Two-dimensional H⁻ in a trap: a lower bound from the local energy, built term by term

Electrons 1 and 2 move in the xy plane around a fixed nucleus of charge 1. Their distances from it are a and b, and from each other u, and ∇ acts on the coordinates of both. A harmonic trap of frequency 15 pulls both towards the nucleus. E is the ground-state energy. In atomic units
  H = −∇²/2 + V, with V = −1/a − 1/b + 1/u + 225a²/2 + 225b²/2.
A large variational calculation gives E ≈ 20.0134 (computed). The task is to prove a lower bound without a basis set.

Use Hylleraas's coordinates s = a + b, t = a − b and u. Let p = ab, and let c = (a² + b² − u²)/(2ab) be the cosine of the angle at the nucleus. So V = 1/u − s/p + 225s²/4 + 225t²/4, and the configurations are |t| ≤ u ≤ s. The lowest state is unique and has no nodes, so it is a function of s, t and u that is even in t. With Δ = ∇²,
  |∇s|² = 2, |∇t|² = 2, |∇u|² = 2, ∇s·∇t = 0, ∇s·∇u = s(1 − c)/u, ∇t·∇u = t(1 + c)/u, Δs = s/p, Δt = −t/p, Δu = 2/u.

The local energy of φ = exp(−S) is
  W = Hφ/φ = V + ΔS/2 − |∇S|²/2.
For any state ψ of this form, integration by parts gives ⟨ψ|H − W|ψ⟩ = ∫|∇ψ − ψ∇φ/φ|²/2 ≥ 0, so E ≥ inf W (Barta's inequality). Here S must be finite inside the region. It may have cusps, but no kink across a surface, which would add a delta function to W. W is concave in the coefficients of S, so optimizing them is a convex problem with one constraint for each configuration, and only a few constraints are active. Adding a multiple of f to S changes W at the rate Δf/2 − ∇S·∇f. It can raise the best bound by at most its coefficient times the sum of these rates, weighted by the active constraints' Lagrange multipliers. Limits are for ε → 0⁺. Where W diverges, the constraint is that its leading coefficient is not negative, and the rates are those of that coefficient. The rates use the printed coefficients. Multipliers and optimized values are only computed. The multipliers add up to 1, apart from those where W diverges, and negligible ones are left out. “Proved” means that W ≥ the bound, with its denominators cleared, was verified rigorously for all configurations by Bernstein subdivision. Proved bounds are rounded down, and the gaps and their percentages come from the bounds and E as printed.

Start with S = αs + βu + γ(a² + b²), for which
  W = (β + 1)/u + 4γ − β² + (α − 2)s/(2p) + 225s²/4 + 225t²/4 − (α + γa + γb)² − (γa − γb)² − βs(1 − c)(α + γa + γb)/u − βt(1 + c)(γa − γb)/u.
With γ = 5.5, β = −0.4 and α = 2, E ≥ 17.5 is proved, which leaves a gap of 2.5 to the computed E.
At the optimum, the active constraints are:
  (1) s = 0.463, t = 0, u = 0.249 (65° apart as seen from the nucleus): multiplier 1
  (2) s = 0.2 + ε, t = 0.2, u = 0.2 (electron 2 at the nucleus, in line on the same side of the nucleus): εW → α − 2, multiplier 4.3
Constraint (1) lies on t = 0, where
  W = −β²(s² − u²)/s² + 2(α − 2)/s + (β + 1)/u + 4γ + 225s²/4 − (α + βu/s + γs)².

Each new term comes from a scan of simple ones, with constants sized from the variational wave function. Every candidate in turn is added, with all the coefficients roughly optimized, and one is picked by how much of the gap it closes, with a penalty for a long Δf. The other candidates shown are sampled afterwards, favouring those that gain, but leaving out any that beat it or nearly tie. Pairs of the candidates shown are tried too, though some may be skipped. A pair is kept only if it looks clearly better than those tried that include the term picked and have no tiny coefficient. The search also tries dropping a term that it added earlier, or changing any constant in it. These tries are reported only when they are adopted.

Round 1. About 90 candidates are tried for a term δf, including these:
  f = ln(0.3 + u), Δf = 2/(u(0.3 + u)) − 2/(0.3 + u)².
  f = su, Δf = 2s(2 − c)/u + su/p.
  f = ln(0.05 + s²), Δf = 4/(0.05 + s²) + 2s²/(p(0.05 + s²)) − 8s²/(0.05 + s²)².
  f = t²/(1 + u), Δf = 4/(1 + u) − 2t²/(p(1 + u)) − 2t²(3 + 2c)/(u(1 + u)²) + 4t²/(1 + u)³.
  f = u², Δf = 8.
With all the coefficients optimized again:
  f | rates at (1), (2) | weighted sum | best δ | bound
  ln(0.3 + u) | −3.5, 0 | −3.5 | −0.29 | 18.45
  su | −0.040, 0.2 | 0.82 | no gain (meaning under about 1% of what is left to gain)
  ln(0.05 + s²) | −19.9, 4.44 | −0.81 | −0.17 | 17.67
  t²/(1 + u) | 1.6, −0.33 | 0.18 | no gain
  u² | 2.0, 0 | 2 | 0.36 | 18.30
Keep ln(0.3 + u), so that S = αs + βu + γ(a² + b²) + δ ln(0.3 + u).
With δ = −0.3, γ = 5.5, β = 0.03 and α = 2, E ≥ 18.43 is proved, which leaves a gap of 1.6.
At the optimum, the active constraints are:
  (1) s = 0.49, t = 0, u = 0.49 (in line on opposite sides of the nucleus): multiplier 0.51
  (2) s = 0.426, t = 0.141, u = 0.141 (in line on the same side of the nucleus): multiplier 0.49
  (3) s = 0.2 + ε, t = 0.2, u = 0.2 (electron 2 at the nucleus, in line on the same side of the nucleus): εW → α − 2, multiplier 4
Constraint (1) lies on s = u, t = 0, where
  W = (2α + β − 3)/u + 4γ + 225u²/4 + δ/(u(0.3 + u)) − δ/(0.3 + u)² − (α + β + γu + δ/(0.3 + u))².

Round 2. About 90 candidates are tried for a term ηf, including these:
  f = a²/(0.5 + a) + b²/(0.5 + b), Δf = 4/(0.5 + a) − 5a/(0.5 + a)² + 2a²/(0.5 + a)³ + 4/(0.5 + b) − 5b/(0.5 + b)² + 2b²/(0.5 + b)³.
  f = t²u/(1 + s)³, Δf = 2t²(3 + 2c)/(u(1 + s)³) + 4u/(1 + s)³ − 2t²u/(p(1 + s)³) + 6st²(c − 1)/(u(1 + s)⁴) − 3st²u/(p(1 + s)⁴) + 24t²u/(1 + s)⁵.
  f = a²/(0.05 + a) + b²/(0.05 + b), Δf = 4/(0.05 + a) − 5a/(0.05 + a)² + 2a²/(0.05 + a)³ + 4/(0.05 + b) − 5b/(0.05 + b)² + 2b²/(0.05 + b)³.
  f = ln(0.2 + a) + ln(0.2 + b), Δf = 1/(a(0.2 + a)) − 1/(0.2 + a)² + 1/(b(0.2 + b)) − 1/(0.2 + b)².
With all the coefficients optimized again:
  f | rates at (1), (2), (3) | weighted sum | best η | bound
  a²/(0.5 + a) + b²/(0.5 + b) | −1.3, −0.42, 0 | −0.87 | −2.0 | 19.12
  t²u/(1 + s)³ | 0.30, 0.32, −0.058 | 0.078 | no gain
  a²/(0.05 + a) + b²/(0.05 + b) | −4.3, −2.9, 0 | −3.6 | −0.20 | 18.74
  ln(0.2 + a) + ln(0.2 + b) | −15, −14, 5 | 5.5 | 0.13 | 19.00
Keep a²/(0.5 + a) + b²/(0.5 + b), so that S = αs + βu + γ(a² + b²) + δ ln(0.3 + u) + η(a²/(0.5 + a) + b²/(0.5 + b)).
With η = −2, δ = −0.38, γ = 7.3, β = 0.27 and α = 2.15, E ≥ 19.08 is proved, which leaves a gap of 0.93.
At the optimum, the active constraints are:
  (1) s = 0.363, t = 0.249, u = 0.249 (in line on the same side of the nucleus): multiplier 0.71
  (2) s = 0.547, t = 0.104, u = 0.547 (in line on opposite sides of the nucleus): multiplier 0.17
  (3) s = 0.55, t = 0.15, u = 0.55 (in line on opposite sides of the nucleus): multiplier 0.12
  (4) s = 0.2 + ε, t = 0, u = ε (electrons 1 and 2 together): εW → β + 10δ/3 + 1, multiplier 0.85

Round 3. About 90 candidates are tried for a term ζf, including these:
  f = t²/u, Δf = −2t²(1 + 2c)/u³ + 4/u − 2t²/(up).
  f = t⁴/(0.1 + s)³, Δf = 24t²/(0.1 + s)³ − 4t⁴/(p(0.1 + s)³) − 3st⁴/(p(0.1 + s)⁴) + 24t⁴/(0.1 + s)⁵.
  f = t⁴/s³, Δf = 24t²/s³ + 24t⁴/s⁵ − 7t⁴/(s³p).
  f = u³/(0.1 + s)², Δf = 18u/(0.1 + s)² − 12su(1 − c)/(0.1 + s)³ − 2su³/(p(0.1 + s)³) + 12u³/(0.1 + s)⁴.
  f = t⁴/s², Δf = 24t²/s² + 12t⁴/s⁴ − 6t⁴/(s²p).
  f = t²/(0.3 + u)², Δf = 4/(0.3 + u)² − 2t²/(p(0.3 + u)²) − 4t²(3 + 2c)/(u(0.3 + u)³) + 12t²/(0.3 + u)⁴.
With all the coefficients optimized again:
  f | rates at (1), (2), (3), (4) | weighted sum | best ζ | bound
  t²/u | −20, 3.3, 2.9, 2 | −12 | −0.052 | 19.65
  t⁴/(0.1 + s)³ | 3.4, 0.47, 0.94, 0 | 2.6 | 0.027 | 19.18
  t⁴/s³ | 9.5, 0.79, 1.6, 0 | 7.1 | 0.027 | 19.27
  u³/(0.1 + s)² | 10, −9.5, −9.7, 0 | 4.3 | 0.052 | 19.32
  t⁴/s² | 2.3, 0.42, 0.83, 0 | 1.8 | no gain
  t²/(0.3 + u)² | −18, 2.6, 2.4, 0 | −12 | −0.065 | 19.77
Keep t²/(0.3 + u)², so that S = αs + βu + γ(a² + b²) + δ ln(0.3 + u) + η(a²/(0.5 + a) + b²/(0.5 + b)) + ζt²/(0.3 + u)².
With ζ = −0.065, η = −1.62, δ = −0.29, γ = 7.38, β = 0.03 and α = 2, E ≥ 19.75 is proved, which leaves a gap of 0.26.
At the optimum, the active constraints are:
  (1) s = 0.481, t = 0.244, u = 0.377 (88° apart as seen from the nucleus): multiplier 0.65
  (2) s = 0.171, t = 0.077, u = 0.077 (in line on the same side of the nucleus): multiplier 0.17
  (3) s = 0.305, t = 0, u = 0.153 (60° apart as seen from the nucleus): multiplier 0.11
  (4) s = 0.57, t = 0, u = 0.57 (in line on opposite sides of the nucleus): multiplier 0.07
  (5) s = ε + ε², t = ε, u = ε (both at the nucleus, in line on the same side of the nucleus): ε²W → α − 2, multiplier 1.1

Round 4. About 90 candidates are tried for a term κf, including these:
  f = u²/(1 + s)³, Δf = 8/(1 + s)³ − 12s(1 − c)/(1 + s)⁴ − 3su²/(p(1 + s)⁴) + 24u²/(1 + s)⁵.
  f = t⁴/s².
  f = u²/(0.1 + u), Δf = 8/(0.1 + u) − 10u/(0.1 + u)² + 4u²/(0.1 + u)³.
  f = u²/(0.1 + s)³, Δf = 8/(0.1 + s)³ − 12s(1 − c)/(0.1 + s)⁴ − 3su²/(p(0.1 + s)⁴) + 24u²/(0.1 + s)⁵.
  f = u³/s², Δf = 6u(1 + 2c)/s² + 12u³/s⁴ − 2u³/(s²p).
  f = t²u/(0.1 + s)², Δf = 2t²(3 + 2c)/(u(0.1 + s)²) + 4u/(0.1 + s)² − 2t²u/(p(0.1 + s)²) + 4st²(c − 1)/(u(0.1 + s)³) − 2st²u/(p(0.1 + s)³) + 12t²u/(0.1 + s)⁴.
  f = u³/(0.1 + s)².
With all the coefficients optimized again:
  f | rates at (1), (2), (3), (4), (5) | weighted sum | best κ | bound
  u²/(1 + s)³ | −0.21, 2.5, 1.2, −1.6, 0 | 0.31 | 0.17 | 19.799
  t⁴/s² | 2.3, 2.2, 0, 0, 0 | 1.9 | no gain
  u²/(0.1 + u) | −3.06, 13.0, 4.75, −7.88, 0 | 0.19 | 0.060 | 19.770
  u²/(0.1 + s)³ | 11, 230, 41, 1.6, 0 | 51 | 0.0025 | 19.859
  u³/s² | 3.4, 26, 11, −12, −2 | 4.8 | 0.0062 | 19.780
  t²u/(0.1 + s)² | 0.81, 6.6, 1.9, 2.5, 0 | 2.0 | no gain
  u³/(0.1 + s)² | 1.8, 9.7, 6.1, −9.6, 0 | 2.8 | 0.0021 | 19.770
Keep u²/(0.1 + s)³, so that S = αs + βu + γ(a² + b²) + δ ln(0.3 + u) + η(a²/(0.5 + a) + b²/(0.5 + b)) + ζt²/(0.3 + u)² + κu²/(0.1 + s)³.
With κ = 0.0025, ζ = −0.058, η = −1.6, δ = −0.306, γ = 7.35, β = 0.042 and α = 2, E ≥ 19.855 is proved, which leaves a gap of 0.16.
At the optimum, the active constraints are:
  (1) s = 0.456, t = 0.289, u = 0.329 (53° apart as seen from the nucleus): multiplier 0.48
  (2) s = 0.53, t = 0, u = 0.53 (in line on opposite sides of the nucleus): multiplier 0.27
  (3) s = 0.296, t = 0, u = 0.082 (32° apart as seen from the nucleus): multiplier 0.15
  (4) s = 0.11, t = 0, u = 0.11 (in line on opposite sides of the nucleus): multiplier 0.09
  (5) s = 0.22, t = 0.07, u = 0.07 (in line on the same side of the nucleus): multiplier 0.01
  (6) s = ε + ε², t = ε, u = ε (both at the nucleus, in line on the same side of the nucleus): ε²W → α − 2, multiplier 0.82

Round 5. About 80 candidates are tried for a term νf, including these:
  f = ln(0.2 + s² + t²), Δf = 40(2 + 5s² + 5t²)/(1 + 5s² + 5t²)².
  f = ln(0.2 + s²), Δf = 4/(0.2 + s²) + 2s²/(p(0.2 + s²)) − 8s²/(0.2 + s²)².
  f = t²/(0.05 + s²), Δf = 4/(0.05 + s²) − 2t²/(p(0.05 + s²)) − 4t²/(0.05 + s²)² − 2s²t²/(p(0.05 + s²)²) + 16s²t²/(0.05 + s²)³.
  f = t⁴/(0.1 + s)³.
  f = ln(0.5 + s² + t²), Δf = 32(1 + s² + t²)/(1 + 2s² + 2t²)².
  f = t²/(0.5 + s)³, Δf = 4/(0.5 + s)³ − 2t²/(p(0.5 + s)³) − 3st²/(p(0.5 + s)⁴) + 24t²/(0.5 + s)⁵.
  f = ln(0.05 + s²).
With all the coefficients optimized again:
  f | rates at (1), (2), (3), (4), (5), (6) | weighted sum | best ν | bound
  ln(0.2 + s² + t²) | −8.6, −8.7, 9.9, 33, 18, 0 | −1.8 | −0.0059 | 19.864
  ln(0.2 + s²) | −3.8, −13, 3.0, 23, 12, 0 | −2.7 | −0.028 | 19.896
  t²/(0.05 + s²) | −1.6, 6.0, 15, 32, 17, 0 | 6.2 | 0.0054 | 19.880
  t⁴/(0.1 + s)³ | 3.5, 0, 0, 0, 1.8, 0 | 1.7 | no gain
  ln(0.5 + s² + t²) | −4.2, −4.2, 5.9, 14, 9.1, 0 | −0.91 | −0.019 | 19.869
  t²/(0.5 + s)³ | −0.94, 1.8, 4.0, 8.8, 4.6, 0 | 1.5 | 0.013 | 19.874
  ln(0.05 + s²) | −11, −22, −3.5, 71, 18, 0 | −5.2 | −0.0044 | 19.870
Keep ln(0.2 + s²), so that S = αs + βu + γ(a² + b²) + δ ln(0.3 + u) + η(a²/(0.5 + a) + b²/(0.5 + b)) + ζt²/(0.3 + u)² + κu²/(0.1 + s)³ + ν ln(0.2 + s²).
With ν = −0.03, κ = 0.0025, ζ = −0.063, η = −1.4, δ = −0.296, γ = 7.26, β = 0.023 and α = 2.002, E ≥ 19.893 is proved, which leaves a gap of 0.12.
At the optimum, the active constraints are:
  (1) s = 0.339, t = 0, u = 0.122 (42° apart as seen from the nucleus): multiplier 0.3
  (2) s = 0.373, t = 0.275, u = 0.284 (33° apart as seen from the nucleus): multiplier 0.29
  (3) s = 0.68, t = 0, u = 0.68 (in line on opposite sides of the nucleus): multiplier 0.28
  (4) s = 0.134, t = 0, u = 0.134 (in line on opposite sides of the nucleus): multiplier 0.13
  (5) s = ε + ε², t = ε, u = ε (both at the nucleus, in line on the same side of the nucleus): ε²W → α − 2, multiplier 0.22

Round 6. About 45 candidates are tried for a term τf, including these:
  f = u³/(0.1 + s)².
  f = u²/(0.2 + s²), Δf = 8/(0.2 + s²) − 8s²(1 − c)/(0.2 + s²)² − 4u²/(0.2 + s²)² − 2s²u²/(p(0.2 + s²)²) + 16s²u²/(0.2 + s²)³.
  f = ln(0.1 + u), Δf = 2/(u(0.1 + u)) − 2/(0.1 + u)².
  f = s², Δf = 4 + 2s²/p.
With all the coefficients optimized again:
  f | rates at (1), (2), (3), (4), (5) | weighted sum | best τ | bound
  u³/(0.1 + s)² | 5.0, 8.6, −11, 2.0, 0 | 1.2 | 0.0047 | 19.898
  u²/(0.2 + s²) | 11, 5.3, −9.9, 8.9, 0 | 3.2 | 0.0048 | 19.907
  ln(0.1 + u) | 10, −4.9, −14, −3.3, 0 | −2.8 | −0.0089 | 19.917
  s² | 1.2, 4.8, −9.5, 4.9, 0 | −0.27 | no gain
Keep ln(0.1 + u), so that S = αs + βu + γ(a² + b²) + δ ln(0.3 + u) + η(a²/(0.5 + a) + b²/(0.5 + b)) + ζt²/(0.3 + u)² + κu²/(0.1 + s)³ + ν ln(0.2 + s²) + τ ln(0.1 + u).
With τ = −0.009, ν = −0.03, κ = 0.0024, ζ = −0.065, η = −1.402, δ = −0.2775, γ = 7.26, β = 0.0153 and α = 2, E ≥ 19.913 is proved, which leaves a gap of 0.10.

In all, S = 2s + 0.0153u + 7.26(a² + b²) − 0.2775 ln(0.3 + u) − 1.402(a²/(0.5 + a) + b²/(0.5 + b)) − 0.065t²/(0.3 + u)² + 0.0024u²/(0.1 + s)³ − 0.03 ln(0.2 + s²) − 0.009 ln(0.1 + u)
gives E ≥ 19.913. The gap is 4.0% of the first one. Optimized, all the terms give 19.917, and leaving out one that was added earlier would give:
  without ln(0.3 + u): 19.52
  without a²/(0.5 + a) + b²/(0.5 + b): 18.74
  without t²/(0.3 + u)²: 19.48
  without u²/(0.1 + s)³: 19.841
  without ln(0.2 + s²): 19.864